# Aronszajn's intermediate Hamiltonians, which keep a few squares of a positive perturbation: 6 electrons in 4 orbitals of Cu(NH₂)₂⁻

Cu(NH₂)₂⁻, linear at the metal. Bond lengths in Å: Cu–N2, Cu–N5 1.84. We keep 6 electrons in 4 localized RHF/def2-SVP orbitals, and freeze the other 42. Filled in the mean field: 1 = σ(Cu–N5), 2 = sd(Cu), 3 = p(N5). Empty: 4 = σ*(N2–Cu–N5). The exchange integrals (pq|pq) listed below are rounded up, to keep the repulsion positive.

H = Σ h_pq E_pq + ½ Σ (pq|rs) (E_pq E_rs − δ_qr E_ps), where E_pq = a†_p↑ a_q↑ + a†_p↓ a_q↓. It is defined by these rounded integrals, in units of 5 millihartree, with h_pq = h_qp and (pq|rs) = (qp|rs) = (rs|pq). Any others are zero.
h11 = −566, h22 = −433, h33 = −462, h44 = −290, h12 = 32, h14 = −51, h24 = −65
(11|11) = 139, (11|22) = 71, (11|33) = 111, (11|44) = 70, (22|22) = 158, (22|33) = 53, (22|44) = 88, (33|33) = 122, (33|44) = 57, (44|44) = 68
(12|12) = 2, (13|13) = 15, (14|14) = 12, (23|23) = 1, (24|24) = 20, (34|34) = 2
(11|12) = −6, (11|14) = 24, (11|24) = 8, (22|12) = −10, (22|14) = −8, (22|24) = 43, (33|12) = −3, (33|14) = 21, (33|24) = 3, (44|12) = −4, (44|14) = 1, (44|24) = 15
(12|14) = −1, (12|24) = −5, (13|23) = 1, (13|34) = 3, (14|24) = −3

Proved bounds are rounded outwards, and the gaps between them come from the printed numbers. Means, estimates and other approximate numbers below are rounded one at a time, so a list of them can miss its exact total in the last digit, and one that shows as zero may just be small.

Let E be the lowest energy of 6 electrons in a singlet. The plan is to write H = B + V, where B's spectrum is known and V is positive, and then to keep just enough of V. We use the whole space to decide what to keep. But the proof needs V's action on only a few states, so it also works when there are infinitely many, provided that B has only finitely many levels, and no continuum, below E. Write n1 = E_11, T12 = E_12 + E_21 and so on.

## A trial state

H is small enough to diagonalize numerically, so we use the ground state and its energy to choose a short trial state, allowing up to nine configurations and 30 determinants in all. For an upper bound, mix these configurations, where |2↑2↓⟩ means a†_1↑ a†_1↓ a†_2↑ a†_3↑ a†_3↓ a†_4↓ acting on the vacuum, and so on:
φ1 = |2220⟩
φ2 = |2022⟩
φ3 = |0222⟩
φ4 = |2↑2↓⟩ − |2↓2↑⟩
φ5 = |↑22↓⟩ − |↓22↑⟩
The determinant |2220⟩ has the energy −2·566 − 2·433 − 2·462 + 139 + 158 + 122 + 4·71 + 4·111 + 4·53 − 2·2 − 2·15 − 2·1 = −1599. By the Slater–Condon rules, the lower triangle of ⟨φi|H + 1599|φj⟩ is
φ1: 0
φ2: 20, 186
φ3: 12, 2, 323
φ4: 2, −54, 2, 176
φ5: 2, 10, −44, −22, 280
Take ψ = 100 φ1 − 12 φ2 − 4 φ3 − 5 φ4 − φ5. Then ⟨ψ|H + 1599|ψ⟩ = −29908 and ⟨ψ|ψ⟩ = 10212, so E ≤ −1599 − 29908/10212 ≤ −1601.92.

## Choosing the solvable part

Taking V to be the whole repulsion would leave a lowest energy of about −2995, which is far too low. So put only the repulsion of the density's fluctuation into V. That is ½ Σ (pq|rs) δE_pq δE_rs, with each δE measured from its mean in φ1, and an exact Cholesky factorization shows that it is a sum of squares. What it leaves of H is
−1778 − 8 n1 + 40.5 n2 + 40 n3 + 89 n4 + 3 T12 + 11.5 T14 + 14.5 T24
Squaring a_p ± a_q and its adjoint bounds each ±T_pq by n_p + n_q, by 4 − n_p − n_q, and so by 2. Use the first if φ1 has fewer than two electrons in p and q, the second if it has more, and otherwise 2. Putting those squares into V too leaves
B = −1842 − 5 n1 + 43.5 n2 + 40 n3 + 89 n4

From here on, measure energies from −1599, so that the upper bound from ψ is −2.92. With the occupations written in a row, the lowest of B's 10 singlet levels are
−86 for 2220, −40.5 for 2121, −37 for 2211, 5 for 2022, 8 for 1221, 8.5 for 2112
Each square that we keep will have rank one, so adding it to B can lift only one level past a given energy. So a tight bound needs a square for each level of B below E. If no level lies between E and the energy of ψ, that is three squares.

## Keeping one square

Since V = H − B is positive, the Cauchy–Schwarz inequality gives V ≥ V|ψ⟩⟨ψ|V/⟨ψ|V|ψ⟩. More generally, for several states u,
V ≥ Σ V|u_j⟩ (S⁻¹)_jk ⟨u_k|V, with S_jk = ⟨u_j|V|u_k⟩,
because the difference is (1 − R)† V (1 − R), for R = Σ |u_j⟩ (S⁻¹)_jk ⟨u_k|V. Call B plus the right-hand side H′. It acts on each u just as H does, so it is best to start with a good trial state.
For the normalized ψ, V has a mean of about 81.3, and Vψ has a length of about 82.3, with 99.6% of its weight on 2220, leaving out any smaller parts.

The lowest levels of H′ are now about −40.63, −37.00 and −3.19. In its lowest state, the part of V that has been left out has a mean of about 128.40.

## The second square

Let w be the lowest state of H′, normalized, and V′ the part of V that is left out. Adding a state χ to the u raises the energy of w by ⟨χ|V′|w⟩²/⟨χ|V′|χ⟩, but the lowest level can't rise past the present second one. For each new square, we evaluate that formula for every configuration of up to six determinants that the u don't already span. The leading candidates are those in the top three, either by that formula or by their weight in w. Here are the leading candidates out of 10 configurations, with computed values.

|2220⟩: weight 0.006 in w, raises its energy by 7.12, new lowest level −38.88
|2↑2↓⟩ − |2↓2↑⟩: weight 0.994 in w, raises its energy by 128.38, new lowest level −37.00
|2022⟩: weight 0.000 in w, raises its energy by 7.43, new lowest level −39.19
|↑↓22⟩ − |↓↑22⟩: weight 0.000 in w, raises its energy by 1.77, new lowest level −39.90

Take χ1 = |2↑2↓⟩ − |2↓2↑⟩. For the normalized χ1, V has a mean of about 128.5, and Vχ1 has a length of about 135.4, with 90% of its weight on 2121 and 8.0% on 2022, leaving out any smaller parts.

The lowest levels of H′ are now about −37.00, −3.19 and −0.46. In its lowest state, the part of V that has been left out has a mean of about 118.00.

## The third square

|2220⟩: weight 0.000 in w, raises its energy by 0.00, new lowest level −37.00
|22↑↓⟩ − |22↓↑⟩: weight 1.000 in w, raises its energy by 118.00, new lowest level −3.19
|2202⟩: weight 0.000 in w, raises its energy by 0.00, new lowest level −37.00
|2↑↓2⟩ − |2↓↑2⟩: weight 0.000 in w, raises its energy by 1.46, new lowest level −36.59
|↑2↓2⟩ − |↓2↑2⟩: weight 0.000 in w, raises its energy by 2.23, new lowest level −36.33

Take χ2 = |22↑↓⟩ − |22↓↑⟩. For the normalized χ2, V has a mean of about 118.0, and Vχ2 has a length of about 120.7, with 96% of its weight on 2211 and 3.3% on 1212, leaving out any smaller parts.

The lowest levels of H′ are now about −3.19, −0.46 and 7.58. In its lowest state, the part of V that has been left out has a mean of about 2.47.
The lowest level is now within about 12% of the upper bound, which is our rule for stopping.

## Proving the bound

Completing squares in two different orders shows that the number of levels of H′ below L is the number of levels of B below L, less the number of negative eigenvalues of the Weinstein–Aronszajn matrix
W_jk = S_jk + ⟨u_j|V (B − L)⁻¹ V|u_k⟩.
Take L = −3.2, which has three levels of B below it. With the states as written, and not normalized, the lower triangle of W is about
ψ: −125
χ1: 120, −243
χ2: 0, 0, −543
Gaussian elimination in exact arithmetic, on the unrounded matrix, gives pivots of about −125, −129 and −543, of which three are negative. So H′ has no level below L, and E ≥ −1599 − 3.2 = −1602.2.

## Result

So −1602.20 ≤ E ≤ −1601.92 is proved for this Hamiltonian. The window is 0.28 wide (about 1.4 millihartree), against the 2.92 by which the upper bound lies below the mean-field determinant. Diagonalizing in floating point gives E ≈ −1601.98, which isn't part of the proof.

# The same method for two Ge–H σ bonds of digermane with its Ge2–H8 bond stretched to 3.65 Å

Digermane (Ge₂H₆, SMILES [GeH3][GeH3], with its heavy atoms numbered from the left), with its Ge2–H8 bond stretched from 1.50 to 3.65 Å. Bond lengths in Å: Ge2–H6 1.50. We keep 4 electrons in 4 localized RHF/def2-SVP orbitals, and freeze the other 66. Filled in the mean field: 1 = σ(Ge2–H6), 2 = σ(Ge2–H8). Empty: 3 = σ*(Ge2–H8), 4 = σ*(Ge2–H6). The exchange integrals (pq|pq) listed below are rounded up, to keep the repulsion positive.

H = Σ h_pq E_pq + ½ Σ (pq|rs) (E_pq E_rs − δ_qr E_ps), where E_pq = a†_p↑ a_q↑ + a†_p↓ a_q↓. It is defined by these rounded integrals, in millihartree, with h_pq = h_qp and (pq|rs) = (qp|rs) = (rs|pq). Any others are zero.
h11 = −1526, h22 = −978, h33 = −966, h44 = −873, h12 = −8, h13 = −13, h14 = 50, h23 = −63, h24 = −42, h34 = −57
(11|11) = 568, (11|22) = 185, (11|33) = 254, (11|44) = 486, (22|22) = 342, (22|33) = 305, (22|44) = 193, (33|33) = 322, (33|44) = 258, (44|44) = 460
(12|12) = 7, (13|13) = 16, (14|14) = 115, (23|23) = 128, (24|24) = 10, (34|34) = 17
(11|12) = −10, (11|13) = −7, (11|14) = −84, (11|23) = 75, (11|24) = 32, (11|34) = −5, (22|12) = 6, (22|13) = 13, (22|14) = 19, (22|23) = −79, (22|24) = −9, (22|34) = 17, (33|12) = 5, (33|13) = 5, (33|14) = 30, (33|23) = −14, (33|24) = −2, (33|34) = 7, (44|12) = −6, (44|13) = −1, (44|14) = −73, (44|23) = 75, (44|24) = 26, (44|34) = −5
(12|13) = 9, (12|14) = 13, (12|23) = 5, (12|24) = 3, (12|34) = 7, (13|14) = 3, (13|24) = 6, (13|34) = 13, (14|23) = 13, (14|24) = −7, (14|34) = 4, (23|24) = 16, (23|34) = −10, (24|34) = 8

Let E be the lowest energy of 4 electrons in a singlet.

## A trial state

H is small enough to diagonalize numerically, so we use the ground state and its energy to choose a short trial state, allowing up to nine configurations and 30 determinants in all. For an upper bound, mix these configurations, where |2↑↓0⟩ means a†_1↑ a†_1↓ a†_2↑ a†_3↓ acting on the vacuum, and so on:
φ1 = |2200⟩
φ2 = |2020⟩
φ3 = |0202⟩
φ4 = |2↑↓0⟩ − |2↓↑0⟩
φ5 = |20↑↓⟩ − |20↓↑⟩
φ6 = |0022⟩
φ7 = |↑↓↑↓⟩ − |↑↓↓↑⟩ − |↓↑↑↓⟩ + |↓↑↓↑⟩
φ8 = |0↑↓2⟩ − |0↓↑2⟩
φ9 = |2↑0↓⟩ − |2↓0↑⟩
The determinant |2200⟩ has the energy −2·1526 − 2·978 + 568 + 342 + 4·185 − 2·7 = −3372. By the Slater–Condon rules, the lower triangle of ⟨φi|H + 3372|φj⟩ is
φ1: 0
φ2: 128, 262
φ3: 115, 0, 1224
φ4: −2, 128, 0, 464
φ5: 32, −126, 0, −6, 1346
φ6: 0, 115, 128, 0, −6, 1474
φ7: −38, 2, 2, −44, −62, −38, 2398
φ8: 0, 0, 0, 230, −26, 130, −6, 2900
φ9: 0, −20, −26, −74, 322, 0, 28, −6, 920
Take ψ = 200 φ1 − 92 φ2 − 19 φ3 + 21 φ4 − 13 φ5 + 9 φ6 + 3 φ7 − 2 φ8 + 3 φ9. Then ⟨ψ|H + 3372|ψ⟩ = −3635566 and ⟨ψ|ψ⟩ = 50188, so E ≤ −3372 − 3635566/50188 ≤ −3444.4.

## Choosing the solvable part

Taking V to be the whole repulsion would leave a lowest energy of about −5182, which is far too low. So put only the repulsion of the density's fluctuation into V. That is ½ Σ (pq|rs) δE_pq δE_rs, with each δE measured from its mean in φ1, and an exact Cholesky factorization shows that it is a sum of squares. What it leaves of H is
−2560 − 373 n1 − 167.5 n2 − 89.5 n3 + 184 n4 − 10.5 T12 − 4.5 T13 − 9.5 T14 − 33 T23 − 6 T24 − 43.5 T34
Squaring a_p ± a_q and its adjoint bounds each ±T_pq by n_p + n_q, by 4 − n_p − n_q, and so by 2. Use the first if φ1 has fewer than two electrons in p and q, the second if it has more, and otherwise 2. Putting those squares into V too leaves
B = −2708 − 362.5 n1 − 157 n2 − 133 n3 + 140.5 n4

From here on, measure energies from −3372, so that the upper bound from ψ is −72.4. With the occupations written in a row, the lowest of B's 20 singlet levels are
−375 for 2200, −351 for 2110, −327 for 2020, −145.5 for 1210, −121.5 for 1120, −77.5 for 2101, −53.5 for 2011, 84 for 0220, 128 for 1201
Each square that we keep will have rank one, so adding it to B can lift only one level past a given energy. So a tight bound needs a square for each level of B below E. If no level lies between E and the energy of ψ, that is six squares.

## Keeping one square

For the normalized ψ, V has a mean of about 282, and Vψ has a length of about 300, with 81% of its weight on 2200, 12% on 2020 and 3.6% on 0202, leaving out any smaller parts.

The lowest levels of H′ are now about −351.6, −333.9 and −145.9. In its lowest state, the part of V that has been left out has a mean of about 568.7.

## The second square

Here are the leading candidates out of 20 configurations, with computed values.

|2200⟩: weight 0.030 in w, raises its energy by 42.5, new lowest level −350.3
|2↑↓0⟩ − |2↓↑0⟩: weight 0.966 in w, raises its energy by 557.9, new lowest level −335.2
|2020⟩: weight 0.004 in w, raises its energy by 1.4, new lowest level −351.5
|0↑↓2⟩ − |0↓↑2⟩: weight 0.000 in w, raises its energy by 16.1, new lowest level −342.8

Take χ1 = |2↑↓0⟩ − |2↓↑0⟩. For the normalized χ1, V has a mean of about 583, and Vχ1 has a length of about 604, with 93% of its weight on 2110, 3.6% on 0112 and 2.2% on 2020, leaving out any smaller parts.

The lowest levels of H′ are now about −335.2, −145.9 and −121.8. In its lowest state, the part of V that has been left out has a mean of about 623.6.

## The third square

|2200⟩: weight 0.184 in w, raises its energy by 579.3, new lowest level −146.0
|2020⟩: weight 0.796 in w, raises its energy by 621.6, new lowest level −145.9
|0202⟩: weight 0.000 in w, raises its energy by 3.3, new lowest level −333.2
|0022⟩: weight 0.000 in w, raises its energy by 14.0, new lowest level −327.5

Take χ2 = |2020⟩. For the normalized χ2, V has a mean of about 589, and Vχ2 has a length of about 628, with 88% of its weight on 2020, 4.2% on 2200, 3.4% on 0022 and 2.1% on 2110, leaving out any smaller parts.

The lowest levels of H′ are now about −145.9, −122.0 and −79.5. In its lowest state, the part of V that has been left out has a mean of about 525.1.

## The fourth square

|2200⟩: weight 0.004 in w, raises its energy by 0.2, new lowest level −145.9
|↑2↓0⟩ − |↓2↑0⟩: weight 0.992 in w, raises its energy by 525.0, new lowest level −122.7
|↑↓20⟩ − |↓↑20⟩: weight 0.000 in w, raises its energy by 20.6, new lowest level −145.1
|02↑↓⟩ − |02↓↑⟩: weight 0.000 in w, raises its energy by 23.6, new lowest level −136.4

Take χ3 = |↑2↓0⟩ − |↓2↑0⟩. For the normalized χ3, V has a mean of about 527, and Vχ3 has a length of about 555, with 90% of its weight on 1210, 5.3% on 0211 and 3.2% on 1120, leaving out any smaller parts.

The lowest levels of H′ are now about −122.7, −79.6 and −75.0. In its lowest state, the part of V that has been left out has a mean of about 505.0.

## The fifth square

|2200⟩: weight 0.000 in w, raises its energy by 1.5, new lowest level −122.5
|20↑↓⟩ − |20↓↑⟩: weight 0.000 in w, raises its energy by 0.4, new lowest level −122.7
|↑↓20⟩ − |↓↑20⟩: weight 0.959 in w, raises its energy by 504.8, new lowest level −79.6
|↑↓↑↓⟩ − |↑↓↓↑⟩ − |↓↑↑↓⟩ + |↓↑↓↑⟩: weight 0.000 in w, raises its energy by 12.0, new lowest level −118.8
|0↑2↓⟩ − |0↓2↑⟩: weight 0.000 in w, raises its energy by 19.1, new lowest level −115.2

Take χ4 = |↑↓20⟩ − |↓↑20⟩. For the normalized χ4, V has a mean of about 546, and Vχ4 has a length of about 572, with 91% of its weight on 1120, 4.3% on 0121 and 3.0% on 1210, leaving out any smaller parts.

The lowest levels of H′ are now about −79.6, −75.0 and −65.2. In its lowest state, the part of V that has been left out has a mean of about 522.2.
The lowest level is now within about 12% of the upper bound, which is our rule for stopping.

## Proving the bound

Take L = −79.6, which has five levels of B below it. With the states as written, and not normalized, the lower triangle of W is about
ψ: −292311
χ1: 563, −60.2
χ2: 3596, −76.2, −480
χ3: −16885, −378, 95.6, −7690
χ4: −16439, 111, 333, −4052, −13139
Gaussian elimination in exact arithmetic, on the unrounded matrix, gives pivots of about −292311, −59, −355, −3478 and −8350, of which five are negative. So H′ has no level below L, and E ≥ −3372 − 79.6 = −3451.6.

## Result

So −3451.6 ≤ E ≤ −3444.4 is proved for this Hamiltonian. The window is 7.2 millihartree wide, against the 72.4 by which the upper bound lies below the mean-field determinant. Diagonalizing in floating point gives E ≈ −3445.0, which isn't part of the proof.

# The same method for 6 electrons in 5 orbitals of [H₃C···H···SCH₃]⁻ with H1 1.12 Å from C2 and 2.03 Å from S

The reacting complex [H₃C···H···SCH₃]⁻, with H1 1.12 Å from C2 and 2.03 Å from S, in a straight line. Bond lengths in Å: S–C7 1.82. We keep 6 electrons in 5 localized RHF/def2-SVP orbitals, and freeze the other 30. Filled in the mean field: 1 = σ(S–C7), 2 = p(S), 3 = s(S). Empty: 4 = σ*(S–C7), 5 = σ*(H1–C2). The exchange integrals (pq|pq) listed below are rounded up, to keep the repulsion positive.

H = Σ h_pq E_pq + ½ Σ (pq|rs) (E_pq E_rs − δ_qr E_ps), where E_pq = a†_p↑ a_q↑ + a†_p↓ a_q↓. It is defined by these rounded integrals, in millihartree, with h_pq = h_qp and (pq|rs) = (qp|rs) = (rs|pq). Any others are zero.
h11 = −2411, h22 = −2057, h33 = −2478, h44 = −1737, h55 = −565, h12 = 2, h13 = −237, h14 = −228, h15 = 9, h23 = 1, h24 = 1, h25 = −190, h34 = −104, h35 = 117
(11|11) = 605, (11|22) = 368, (11|33) = 348, (11|44) = 516, (11|55) = 215, (22|22) = 452, (22|33) = 449, (22|44) = 372, (22|55) = 275, (33|33) = 530, (33|44) = 384, (33|55) = 258, (44|44) = 492, (44|55) = 217, (55|55) = 622
(12|12) = 21, (13|13) = 20, (14|14) = 126, (15|15) = 2, (23|23) = 93, (24|24) = 20, (25|25) = 27, (34|34) = 52, (35|35) = 12, (45|45) = 3
(11|12) = −1, (11|13) = 38, (11|14) = −47, (11|15) = −4, (11|24) = 2, (11|25) = 38, (11|34) = 71, (11|35) = −16, (11|45) = −7, (22|13) = 19, (22|14) = 71, (22|15) = −1, (22|24) = −1, (22|25) = 41, (22|34) = 14, (22|35) = −19, (33|13) = −4, (33|14) = 89, (33|15) = 1, (33|23) = −1, (33|24) = −2, (33|25) = 47, (33|34) = −32, (33|35) = −36, (33|45) = 5, (44|12) = −1, (44|13) = 20, (44|14) = −30, (44|15) = −2, (44|23) = 1, (44|24) = 1, (44|25) = 39, (44|34) = 41, (44|35) = −21, (44|45) = −3, (55|12) = −11, (55|13) = 3, (55|14) = 25, (55|15) = −6, (55|23) = −57, (55|24) = −8, (55|25) = −67, (55|34) = −1, (55|35) = 16, (55|45) = −2
(12|14) = 1, (12|15) = 5, (12|23) = 19, (12|24) = 17, (12|25) = 3, (12|35) = 4, (12|45) = 5, (13|14) = 15, (13|15) = −2, (13|25) = 5, (13|34) = 28, (13|35) = 1, (13|45) = −3, (14|15) = −2, (14|24) = −1, (14|25) = 13, (14|34) = −10, (14|35) = −9, (14|45) = 1, (15|23) = 6, (15|24) = 4, (15|25) = 1, (15|34) = −3, (15|35) = 1, (15|45) = 2, (23|24) = 17, (23|25) = 13, (23|34) = −1, (23|35) = 16, (23|45) = 6, (24|25) = 2, (24|34) = 1, (24|35) = 4, (24|45) = 5, (25|34) = 5, (25|35) = −10, (34|35) = 4, (34|45) = −6, (35|45) = 1

Let E be the lowest energy of 6 electrons in a singlet.

## A trial state

H is small enough to diagonalize numerically, so we use the ground state and its energy to choose a short trial state, allowing up to nine configurations and 30 determinants in all. For an upper bound, mix these configurations, where |↑2↓20⟩ means a†_1↑ a†_2↑ a†_2↓ a†_3↓ a†_4↑ a†_4↓ acting on the vacuum, and so on:
φ1 = |22200⟩
φ2 = |02220⟩
φ3 = |22020⟩
φ4 = |↑2↓20⟩ − |↓2↑20⟩
φ5 = |20202⟩
φ6 = |↑↑2↓↓⟩ + |↑↓2↑↓⟩ − 2|↑↓2↓↑⟩ − 2|↓↑2↑↓⟩ + |↓↑2↓↑⟩ + |↓↓2↑↑⟩
φ7 = |20220⟩
φ8 = |↑2↑↓↓⟩ + |↑2↓↑↓⟩ − 2|↑2↓↓↑⟩ − 2|↓2↑↑↓⟩ + |↓2↑↓↑⟩ + |↓2↓↑↑⟩
The determinant |22200⟩ has the energy −2·2411 − 2·2057 − 2·2478 + 605 + 452 + 530 + 4·368 + 4·348 + 4·449 − 2·21 − 2·20 − 2·93 = −7913. By the Slater–Condon rules, the lower triangle of ⟨φi|H + 7913|φj⟩ is
φ1: 0
φ2: 126, 1333
φ3: 52, 20, 1742
φ4: 20, −344, −260, 2676
φ5: 27, 0, 0, 0, 1978
φ6: −78, −48, 0, −6, −48, 17370
φ7: 20, 21, 93, −38, 3, 30, 884
φ8: 54, 36, −18, −30, 0, 492, 0, 21498
Take ψ = 500 φ1 − 49 φ2 − 15 φ3 − 12 φ4 − 7 φ5 + 2 φ6 − 9 φ7 − φ8. Then ⟨ψ|H + 7913|ψ⟩ = −3958351 and ⟨ψ|ψ⟩ = 253104, so E ≤ −7913 − 3958351/253104 ≤ −7928.6.

## Choosing the solvable part

Taking V to be the whole repulsion would leave a lowest energy of about −14096, which is far too low. So put only the repulsion of the density's fluctuation into V. That is ½ Σ (pq|rs) δE_pq δE_rs, with each δE measured from its mean in φ1, and an exact Cholesky factorization shows that it is a sum of squares. What it leaves of H is
−7834 − 156 n1 + 174.5 n2 − 177.5 n3 + 460.5 n4 + 598 n5 + 0.5 T12 − 153 T13 + 13 T14 + 3.5 T15 + 4 T23 − T24 + 62 T25 − 19 T34 − 17.5 T35 − 3.5 T45
Squaring a_p ± a_q and its adjoint bounds each ±T_pq by n_p + n_q, by 4 − n_p − n_q, and so by 2. Use the first if φ1 has fewer than two electrons in p and q, the second if it has more, and otherwise 2. Putting those squares into V too leaves
B = −8696 − 2.5 n1 + 179 n2 − 20.5 n3 + 457 n4 + 594.5 n5

From here on, measure energies from −7913, so that the upper bound from ψ is −15.6. With the occupations written in a row, the lowest of B's 50 singlet levels are
−471 for 22200, −193 for 21210, −55.5 for 21201, −11.5 for 12210, 6.5 for 22110, 85 for 20220
Each square that we keep will have rank one, so adding it to B can lift only one level past a given energy. So a tight bound needs a square for each level of B below E. If no level lies between E and the energy of ψ, that is three squares.

## Keeping one square

For the normalized ψ, V has a mean of about 444, and Vψ has a length of about 456, with 98% of its weight on 22200, leaving out any smaller parts.

The lowest levels of H′ are now about −193.0, −55.7 and −17.5. In its lowest state, the part of V that has been left out has a mean of about 555.0.

## The second square

Here are the leading candidates out of 50 configurations, with computed values.

|22200⟩: weight 0.000 in w, raises its energy by 0.0, new lowest level −193.0
|22↑↓0⟩ − |22↓↑0⟩: weight 0.000 in w, raises its energy by 0.0, new lowest level −193.0
|2↑2↓0⟩ − |2↓2↑0⟩: weight 1.000 in w, raises its energy by 555.0, new lowest level −55.7
2|2↑↑↓↓⟩ − |2↑↓↑↓⟩ − |2↑↓↓↑⟩ − |2↓↑↑↓⟩ − |2↓↑↓↑⟩ + 2|2↓↓↑↑⟩: weight 0.000 in w, raises its energy by 0.4, new lowest level −192.9
|↑↓220⟩ − |↓↑220⟩: weight 0.000 in w, raises its energy by 19.8, new lowest level −185.5

Take χ1 = |2↑2↓0⟩ − |2↓2↑0⟩. For the normalized χ1, V has a mean of about 555, and Vχ1 has a length of about 569, with 95% of its weight on 21210 and 4.3% on 11220, leaving out any smaller parts.

The lowest levels of H′ are now about −55.7, −17.5 and −10.7. In its lowest state, the part of V that has been left out has a mean of about 805.1.

## The third square

|22200⟩: weight 0.005 in w, raises its energy by 0.9, new lowest level −55.4
|2↑20↓⟩ − |2↓20↑⟩: weight 0.995 in w, raises its energy by 805.1, new lowest level −17.8
|20202⟩: weight 0.000 in w, raises its energy by 14.5, new lowest level −52.8
|02220⟩: weight 0.000 in w, raises its energy by 0.0, new lowest level −55.7
|0↑22↓⟩ − |0↓22↑⟩: weight 0.000 in w, raises its energy by 13.0, new lowest level −50.3

Take χ2 = |2↑20↓⟩ − |2↓20↑⟩. For the normalized χ2, V has a mean of about 810, and Vχ2 has a length of about 840, with 93% of its weight on 21201, 3.3% on 20202 and 2.3% on 01221, leaving out any smaller parts.

The lowest levels of H′ are now about −17.8, −10.7 and 6.8. In its lowest state, the part of V that has been left out has a mean of about 113.3.

## The fourth square

|22200⟩: weight 0.858 in w, raises its energy by 0.2, new lowest level −17.7
|22↑↓0⟩ − |22↓↑0⟩: weight 0.011 in w, raises its energy by 22.4, new lowest level −17.1
|↑22↓0⟩ − |↓22↑0⟩: weight 0.119 in w, raises its energy by 102.5, new lowest level −16.8
|↑2↓20⟩ − |↓2↑20⟩: weight 0.001 in w, raises its energy by 1.4, new lowest level −17.4

Take χ3 = |↑22↓0⟩ − |↓22↑0⟩. For the normalized χ3, V has a mean of about 772, and Vχ3 has a length of about 789, with 96% of its weight on 12210 and 3.3% on 22110, leaving out any smaller parts.

The lowest levels of H′ are now about −16.8, 6.1 and 84.9. In its lowest state, the part of V that has been left out has a mean of about 10.0.
The lowest level is now within about 12% of the upper bound, which is our rule for stopping.

## Proving the bound

Take L = −16.9, which has three levels of B below it. With the states as written, and not normalized, the lower triangle of W is about
ψ: 185609
χ1: 731, −2283
χ2: −48630, 172, −31960
χ3: −240980, −546, 5208, 223777
Gaussian elimination in exact arithmetic, on the unrounded matrix, gives pivots of about 185609, −2286, −44643 and −14018, of which three are negative. So H′ has no level below L, and E ≥ −7913 − 16.9 = −7929.9.

## Result

So −7929.9 ≤ E ≤ −7928.6 is proved for this Hamiltonian. The window is 1.3 millihartree wide, against the 15.6 by which the upper bound lies below the mean-field determinant. Diagonalizing in floating point gives E ≈ −7928.9, which isn't part of the proof.